LiHe₃⁸⁺ as a square: a lower bound from the local energy, built term by term

An electron moves around these fixed nuclei, with positions (x, y, z) in bohr:
  1: charge 3 at (0.31, 0.31, 0)
  2: charge 2 at (−0.69, 0.31, 0)
  3: charge 2 at (−0.69, −0.69, 0)
  4: charge 2 at (0.31, −0.69, 0)
E is the ground-state energy. In atomic units, without the constant repulsion between the nuclei, H = −∇²/2 + V, where V is the sum over the nuclei of −(charge)/(distance from the nucleus). Write Δ for ∇².
A variational calculation with many Gaussians gives E ≈ −10.41 (computed). The task is to prove a lower bound without a basis set.

Terms that are alike share a coefficient, and are written as sums:
  Σ_A is over nucleus 1
  Σ_B is over nuclei 2 and 4
  Σ_C is over nucleus 3
  Σ_K is over the pairs (1, 2) and (1, 4), 1.0 apart
  Σ_L is over the pairs (2, 3) and (4, 3), 1.0 apart
  Σ_M is over the pair (1, 3), 1.4 apart
  Σ_N is over the pair (2, 4), 1.4 apart
  Σ_T is over the triples (1, 2, 3) and (1, 4, 3)
  Σ_U is over the triple (1, 2, 4)
Inside a sum, a, b and d are the electron's distances from the first, second and third nucleus. So |∇a| = 1 and Δa = 2/a, and c = ∇a·∇b is the cosine of the angle between the directions to the two nuclei. Also r² = x² + y² + z².

The local energy of φ = exp(−S) is
  W = Hφ/φ = V + ΔS/2 − |∇S|²/2.
For any state ψ, integration by parts gives ⟨ψ|H − W|ψ⟩ = ∫|∇ψ − ψ∇φ/φ|²/2 ≥ 0, so E ≥ inf W (Barta's inequality). Here S must be finite inside the region. It may have cusps, but no kink across a surface, which would add a delta function to W. W is concave in the coefficients of S, so optimizing them is a convex problem with one constraint for each configuration, and only a few constraints are active. Adding a multiple of f to S changes W at the rate Δf/2 − ∇S·∇f. It can raise the best bound by at most its coefficient times the sum of these rates, weighted by the active constraints' Lagrange multipliers. Limits are for ε → 0⁺. Where W diverges, the constraint is that its leading coefficient is not negative, and the rates are those of that coefficient. The rates use the printed coefficients. Multipliers and optimized values are only computed. The multipliers add up to 1, apart from those where W diverges, and negligible ones are left out. “Proved” means that W ≥ the bound was verified for all configurations by interval arithmetic on boxes, with 1/r as a coordinate far away, and with each pole bounded through its coefficient. Proved bounds are rounded down, and the gaps and their percentages come from the bounds and E as printed.

Start with S = α Σ_A(a) + β Σ_B(a) + γ Σ_C(a), a product of orbitals on all the nuclei. W's poles at the nuclei must not be negative, so α ≥ 3, β ≥ 2 and γ ≥ 2. But far away all the ∇a are parallel, so |∇S|² tends to at least 81, and the best bound is only −81/2. S needs each cusp only near its own nucleus.

Each new term comes from a scan of simple ones, with additive constants sized from the variational calculation. Every candidate in turn is added, with all the coefficients roughly optimized, and one is picked by how close its bound comes to the computed E, with a penalty for a long formula. The other candidates shown are sampled afterwards, favouring those that gain, but leaving out any that beat it or nearly tie. Pairs of the candidates shown are tried too, though some may be skipped. A pair is kept only if it looks clearly better than those tried that include the term picked and have no tiny coefficient. The search also tries dropping a term that it added earlier, or changing any additive constant in it. These tries are reported only when they are adopted.

Round 1. About 330 candidates are tried for a term δf, including these:
  f = Σ_M(ln(a + b)), Δf = Σ_M(2/(a(a + b)) + 2/(b(a + b)) − 2(1 + c)/(a + b)²).
  f = Σ_A(ln(2 + a)), Δf = Σ_A(2/(a(2 + a)) − 1/(2 + a)²).
  f = Σ_L(a/(0.5 + b)), Δf = Σ_L(2/(a(0.5 + b)) − 2a/(b(0.5 + b)²) − 2c/(0.5 + b)² + 2a/(0.5 + b)³).
  f = Σ_M(a/(0.5 + b)), Δf = Σ_M(2/(a(0.5 + b)) − 2a/(b(0.5 + b)²) − 2c/(0.5 + b)² + 2a/(0.5 + b)³).
  f = ln(5 Σ_A(exp(−1.5a)) + Σ_B(exp(−1.5a)) + Σ_C(exp(−1.5a))).
  f = ln(Σ_A(exp(−4a)) + 0.7 Σ_B(exp(−4a)) + Σ_C(exp(−4a))).
With all the coefficients optimized again:
  f | best δ | bound
  Σ_M(ln(a + b)) | 0.90 | −32.3
  Σ_A(ln(2 + a)) | 5.9 | −33.0
  Σ_L(a/(0.5 + b)) | −1.1 | −28.5
  Σ_M(a/(0.5 + b)) | −1.7 | −27.4
  ln(5 Σ_A(exp(−1.5a)) + Σ_B(exp(−1.5a)) + Σ_C(exp(−1.5a))) | −3.5 | −10.8
  ln(Σ_A(exp(−4a)) + 0.7 Σ_B(exp(−4a)) + Σ_C(exp(−4a))) | −0.48 | −11.4
Keep ln(5 Σ_A(exp(−1.5a)) + Σ_B(exp(−1.5a)) + Σ_C(exp(−1.5a))), so that S = α Σ_A(a) + β Σ_B(a) + γ Σ_C(a) + δ ln(5 Σ_A(exp(−1.5a)) + Σ_B(exp(−1.5a)) + Σ_C(exp(−1.5a))).
With δ = −3.4, γ = −0.08, β = 0.17 and α = −1.53, E ≥ −10.8 is proved, which leaves a gap of 0.39 to the computed E.
At the optimum, the active constraints are:
  (1) (−0.18, −0.18, 0.27), 0.74 from nucleus 1: multiplier 0.58
  (2) (0.57, −0.69, 0), 0.26 from nucleus 4: multiplier 0.28
  (3) (0.42, 0.42, 0), 0.16 from nucleus 1: multiplier 0.14

Round 2. About 320 candidates are tried for a term ηf, including these:
  f = ln(5 Σ_A(exp(−4a)) + Σ_B(exp(−4a)) + Σ_C(exp(−4a))).
  f = Σ_K(ab/(2 + a + b)), Δf = Σ_K(2a/(b(2 + a + b)) + 2b/(a(2 + a + b)) + 2c/(2 + a + b) − 2a(2 + c)/(2 + a + b)² − 2b(2 + c)/(2 + a + b)² + 4ab(1 + c)/(2 + a + b)³).
  f = Σ_U(1/(a + b + d)).
  f = xy/(0.2 + r²), Δf = 8r²xy/(0.2 + r²)³ − 14xy/(0.2 + r²)².
  f = ln(Σ_A(exp(−3a)) + Σ_B(exp(−3a)) + 30 Σ_C(exp(−3a))).
  f = Σ_K(1/(0.2 + ab)), Δf = Σ_K(−2a/(b(0.2 + ab)²) − 2b/(a(0.2 + ab)²) − 2c/(0.2 + ab)² + 2a²/(0.2 + ab)³ + 2b²/(0.2 + ab)³ + 4abc/(0.2 + ab)³).
  f = Σ_T(abd/(a + b + d)³).
With all the coefficients optimized again:
  f | rates at (1), (2), (3) | weighted sum | best η | bound
  ln(5 Σ_A(exp(−4a)) + Σ_B(exp(−4a)) + Σ_C(exp(−4a))) | 3.7, −0.47, −11 | 0.47 | 0.051 | −10.78
  Σ_K(ab/(2 + a + b)) | 0.092, −0.48, 1.8 | 0.17 | 0.85 | −10.70
  Σ_U(1/(a + b + d)) | −0.14, 0.58, 0.67 | 0.18 | 0.20 | −10.77
  xy/(0.2 + r²) | −1.9, 2.2, −4.0 | −1.0 | −0.053 | −10.77
  ln(Σ_A(exp(−3a)) + Σ_B(exp(−3a)) + 30 Σ_C(exp(−3a))) | −4.1, 2.8, −2.3 | −1.9 | −0.063 | −10.71
  Σ_K(1/(0.2 + ab)) | 3.4, 9.8, 7.9 | 5.8 | 0.0013 | −10.79
  Σ_T(abd/(a + b + d)³) | −0.15, −0.020, 0.20 | −0.065 | −0.52 | −10.77
Keep Σ_K(ab/(2 + a + b)), so that S = α Σ_A(a) + β Σ_B(a) + γ Σ_C(a) + δ ln(5 Σ_A(exp(−1.5a)) + Σ_B(exp(−1.5a)) + Σ_C(exp(−1.5a))) + η Σ_K(ab/(2 + a + b)).
With η = 0.8, δ = −3, γ = −0.1, β = 0.18 and α = −1.52, E ≥ −10.72 is proved, which leaves a gap of 0.31.
At the optimum, the active constraints are:
  (1) (−0.07, −0.07, 0), 0.54 from nucleus 1: multiplier 0.43
  (2) (−0.81, 0.61, 0), 0.32 from nucleus 2: multiplier 0.39
  (3) (0.35, 0.34, 0.16), 0.17 from nucleus 1: multiplier 0.18

Round 3. About 310 candidates are tried for a term ζf, including these:
  f = Σ_N((a − b)²/(a + b)²), Δf = Σ_N(4(a − b)/(a(a + b)²) − 4(a − b)/(b(a + b)²) + 4(1 − c)/(a + b)² − 4(a − b)²/(a(a + b)³) − 4(a − b)²/(b(a + b)³) + 12(1 + c)(a − b)²/(a + b)⁴).
  f = z²/(0.5 + r²), Δf = 2/(0.5 + r²) − 14z²/(0.5 + r²)² + 8r²z²/(0.5 + r²)³.
  f = ln(5 Σ_A(exp(−3a)) + Σ_B(exp(−3a)) + Σ_C(exp(−3a))).
  f = Σ_L(ln(a + b)), Δf = Σ_L(2/(a(a + b)) + 2/(b(a + b)) − 2(1 + c)/(a + b)²).
  f = x²y²/(0.5 + r²)², Δf = 2x²/(0.5 + r²)² + 2y²/(0.5 + r²)² − 44x²y²/(0.5 + r²)³ + 24r²x²y²/(0.5 + r²)⁴.
With all the coefficients optimized again:
  f | rates at (1), (2), (3) | weighted sum | best ζ | bound
  Σ_N((a − b)²/(a + b)²) | 1.8, 1.1, 0.41 | 1.3 | 0.12 | −10.592
  z²/(0.5 + r²) | 2.0, 0.65, −0.062 | 1.1 | 0.018 | −10.689
  ln(5 Σ_A(exp(−3a)) + Σ_B(exp(−3a)) + Σ_C(exp(−3a))) | −0.10, 3.3, −7.7 | −0.14 | −0.26 | −10.665
  Σ_L(ln(a + b)) | 4.2, −4.2, −1.9 | −0.17 | no gain (meaning under about 1% of what is left to gain)
  x²y²/(0.5 + r²)² | 0.029, −1.1, −0.30 | −0.47 | −0.30 | −10.619
Keep Σ_N((a − b)²/(a + b)²), so that S = α Σ_A(a) + β Σ_B(a) + γ Σ_C(a) + δ ln(5 Σ_A(exp(−1.5a)) + Σ_B(exp(−1.5a)) + Σ_C(exp(−1.5a))) + η Σ_K(ab/(2 + a + b)) + ζ Σ_N((a − b)²/(a + b)²).
With ζ = 0.12, η = 0.85, δ = −3.05, γ = −0.22, β = 0.256 and α = −1.6, E ≥ −10.594 is proved, which leaves a gap of 0.18.
At the optimum, the active constraints are:
  (1) (0.275, 0.275, 0.273), 0.28 from nucleus 1: multiplier 0.58
  (2) (−0.28, −0.28, 0.44), 0.73 from nucleus 3: multiplier 0.23
  (3) (−0.84, 0.65, 0), 0.37 from nucleus 2: multiplier 0.13
  (4) (0.36, −0.58, 0), 0.12 from nucleus 4: multiplier 0.05
  (5) (−0.62, −0.62, 0), 0.099 from nucleus 3: multiplier 0.01

Round 4. About 310 candidates are tried for a term κf, including these:
  f = Σ_B(ln(0.2 + a²)), Δf = Σ_B(6/(0.2 + a²) − 4a²/(0.2 + a²)²).
  f = Σ_L(ab/(2 + a + b)), Δf = Σ_L(2a/(b(2 + a + b)) + 2b/(a(2 + a + b)) + 2c/(2 + a + b) − 2a(2 + c)/(2 + a + b)² − 2b(2 + c)/(2 + a + b)² + 4ab(1 + c)/(2 + a + b)³).
  f = Σ_L(ab/(0.5 + a + b)), Δf = Σ_L(2a/(b(0.5 + a + b)) + 2b/(a(0.5 + a + b)) + 2c/(0.5 + a + b) − 2a(2 + c)/(0.5 + a + b)² − 2b(2 + c)/(0.5 + a + b)² + 4ab(1 + c)/(0.5 + a + b)³).
  f = xy/(0.5 + r²)², Δf = 24r²xy/(0.5 + r²)⁴ − 28xy/(0.5 + r²)³.
With all the coefficients optimized again:
  f | rates at (1), (2), (3), (4), (5) | weighted sum | best κ | bound
  Σ_B(ln(0.2 + a²)) | −0.92, −1.3, −4.6, 12, 3.0 | −0.80 | −0.058 | −10.565
  Σ_L(ab/(2 + a + b)) | 0.020, 0.26, −1.4, 2.2, 5.5 | 0.054 | 0.23 | −10.583
  Σ_L(ab/(0.5 + a + b)) | −0.081, 0.17, −1.9, 3.9, 10 | 0.040 | 0.13 | −10.589
  xy/(0.5 + r²)² | −1.5, −1.1, 0.28, 2.3, −1.3 | −0.98 | −0.059 | −10.551
Keep xy/(0.5 + r²)², so that S = α Σ_A(a) + β Σ_B(a) + γ Σ_C(a) + δ ln(5 Σ_A(exp(−1.5a)) + Σ_B(exp(−1.5a)) + Σ_C(exp(−1.5a))) + η Σ_K(ab/(2 + a + b)) + ζ Σ_N((a − b)²/(a + b)²) + κxy/(0.5 + r²)².
With κ = −0.06, ζ = 0.13, η = 0.8, δ = −3.12, γ = −0.263, β = 0.3 and α = −1.71, E ≥ −10.556 is proved, which leaves a gap of 0.15.
At the optimum, the active constraints with the largest multipliers are:
  (1) (−0.31, −0.31, 0.58), 0.79 from nucleus 3: multiplier 0.24
  (2) (0.4, 0.41, 0.14), 0.19 from nucleus 1: multiplier 0.18
  (3) (0.19, −0.07, 0), 0.40 from nucleus 1: multiplier 0.18
  (4) (0.08, 0.08, 0.33), 0.46 from nucleus 1: multiplier 0.16

Round 5. About 310 candidates are tried for a term νf, including these:
  f = Σ_M(ab/(0.2 + a + b)), Δf = Σ_M(2a/(b(0.2 + a + b)) + 2b/(a(0.2 + a + b)) + 2c/(0.2 + a + b) − 2a(2 + c)/(0.2 + a + b)² − 2b(2 + c)/(0.2 + a + b)² + 4ab(1 + c)/(0.2 + a + b)³).
  f = Σ_M(ab/(0.5 + a + b)), Δf = Σ_M(2a/(b(0.5 + a + b)) + 2b/(a(0.5 + a + b)) + 2c/(0.5 + a + b) − 2a(2 + c)/(0.5 + a + b)² − 2b(2 + c)/(0.5 + a + b)² + 4ab(1 + c)/(0.5 + a + b)³).
  f = Σ_M(1/(0.2 + ab)), Δf = Σ_M(−2a/(b(0.2 + ab)²) − 2b/(a(0.2 + ab)²) − 2c/(0.2 + ab)² + 2a²/(0.2 + ab)³ + 2b²/(0.2 + ab)³ + 4abc/(0.2 + ab)³).
  f = Σ_L(ln(a² + b²)), Δf = Σ_L(12/(a² + b²) − 4a²/(a² + b²)² − 4b²/(a² + b²)² − 8abc/(a² + b²)²).
  f = x²y²/(0.5 + r²)².
With all the coefficients optimized again:
  f | best ν | bound
  Σ_M(ab/(0.2 + a + b)) | no gain
  Σ_M(ab/(0.5 + a + b)) | no gain
  Σ_M(1/(0.2 + ab)) | 0.00074 | −10.549
  Σ_L(ln(a² + b²)) | −0.016 | −10.543
  x²y²/(0.5 + r²)² | −0.099 | −10.533
Keep x²y²/(0.5 + r²)², so that S = α Σ_A(a) + β Σ_B(a) + γ Σ_C(a) + δ ln(5 Σ_A(exp(−1.5a)) + Σ_B(exp(−1.5a)) + Σ_C(exp(−1.5a))) + η Σ_K(ab/(2 + a + b)) + ζ Σ_N((a − b)²/(a + b)²) + κxy/(0.5 + r²)² + νx²y²/(0.5 + r²)².
With ν = −0.1, κ = −0.06, ζ = 0.11, η = 0.8, δ = −3.04, γ = −0.22, β = 0.285 and α = −1.606, E ≥ −10.536 is proved, which leaves a gap of 0.13.
At the optimum, the active constraints are:
  (1) (0.41, 0.21, 0.17), 0.22 from nucleus 1: multiplier 0.311
  (2) (−0.04, −0.39, 0.55), 0.72 from nucleus 4: multiplier 0.3
  (3) (−0.77, 0.43, 0.4), 0.43 from nucleus 2: multiplier 0.19
  (4) (−0.09, 0.2, 0), 0.41 from nucleus 1: multiplier 0.13
  (5) (−0.55, 0.37, 0), 0.15 from nucleus 2: multiplier 0.06
  (6) (−0.65, −0.65, 0), 0.057 from nucleus 3: multiplier 0.009

Round 6. About 300 candidates are tried for a term τf, including these:
  f = Σ_L((a − b)²), Δf = Σ_L(12 − 4a/b − 4b/a − 4c).
  f = Σ_B(a²/(2 + a)), Δf = Σ_B(6/(2 + a) − 6a/(2 + a)² + 2a²/(2 + a)³).
  f = Σ_M(1/(0.5 + ab)), Δf = Σ_M(−2a/(b(0.5 + ab)²) − 2b/(a(0.5 + ab)²) − 2c/(0.5 + ab)² + 2a²/(0.5 + ab)³ + 2b²/(0.5 + ab)³ + 4abc/(0.5 + ab)³).
  f = Σ_L(ln(a² + b²)).
With all the coefficients optimized again:
  f | rates at (1), (2), (3), (4), (5), (6) | weighted sum | best τ | bound
  Σ_L((a − b)²) | −0.066, 2.2, −0.54, 1.2, −10, −51 | −0.37 | −0.0095 | −10.532
  Σ_B(a²/(2 + a)) | 0.21, −0.19, −1.3, 1.9, 1.1, 1.7 | 0.090 | 0.27 | −10.519
  Σ_M(1/(0.5 + ab)) | 0.67, 1.1, 1.5, −0.29, 0.24, −59 | 0.27 | 0.0057 | −10.532
  Σ_L(ln(a² + b²)) | −1.7, −1.5, −5.6, 6.6, −0.65, 9.9 | −1.1 | −0.036 | −10.506
Keep Σ_L(ln(a² + b²)), so that S = α Σ_A(a) + β Σ_B(a) + γ Σ_C(a) + δ ln(5 Σ_A(exp(−1.5a)) + Σ_B(exp(−1.5a)) + Σ_C(exp(−1.5a))) + η Σ_K(ab/(2 + a + b)) + ζ Σ_N((a − b)²/(a + b)²) + κxy/(0.5 + r²)² + νx²y²/(0.5 + r²)² + τ Σ_L(ln(a² + b²)).
With τ = −0.037, ν = −0.14, κ = −0.06, ζ = 0.14, η = 0.82, δ = −3.01, γ = −0.184, β = 0.345 and α = −1.585, E ≥ −10.508 is proved, which leaves a gap of 0.098.

In all, S = −1.585 Σ_A(a) + 0.345 Σ_B(a) − 0.184 Σ_C(a) − 3.01 ln(5 Σ_A(exp(−1.5a)) + Σ_B(exp(−1.5a)) + Σ_C(exp(−1.5a))) + 0.82 Σ_K(ab/(2 + a + b)) + 0.14 Σ_N((a − b)²/(a + b)²) − 0.06xy/(0.5 + r²)² − 0.14x²y²/(0.5 + r²)² − 0.037 Σ_L(ln(a² + b²))
gives E ≥ −10.508. The gap is 0.94% of the binding energy, −E.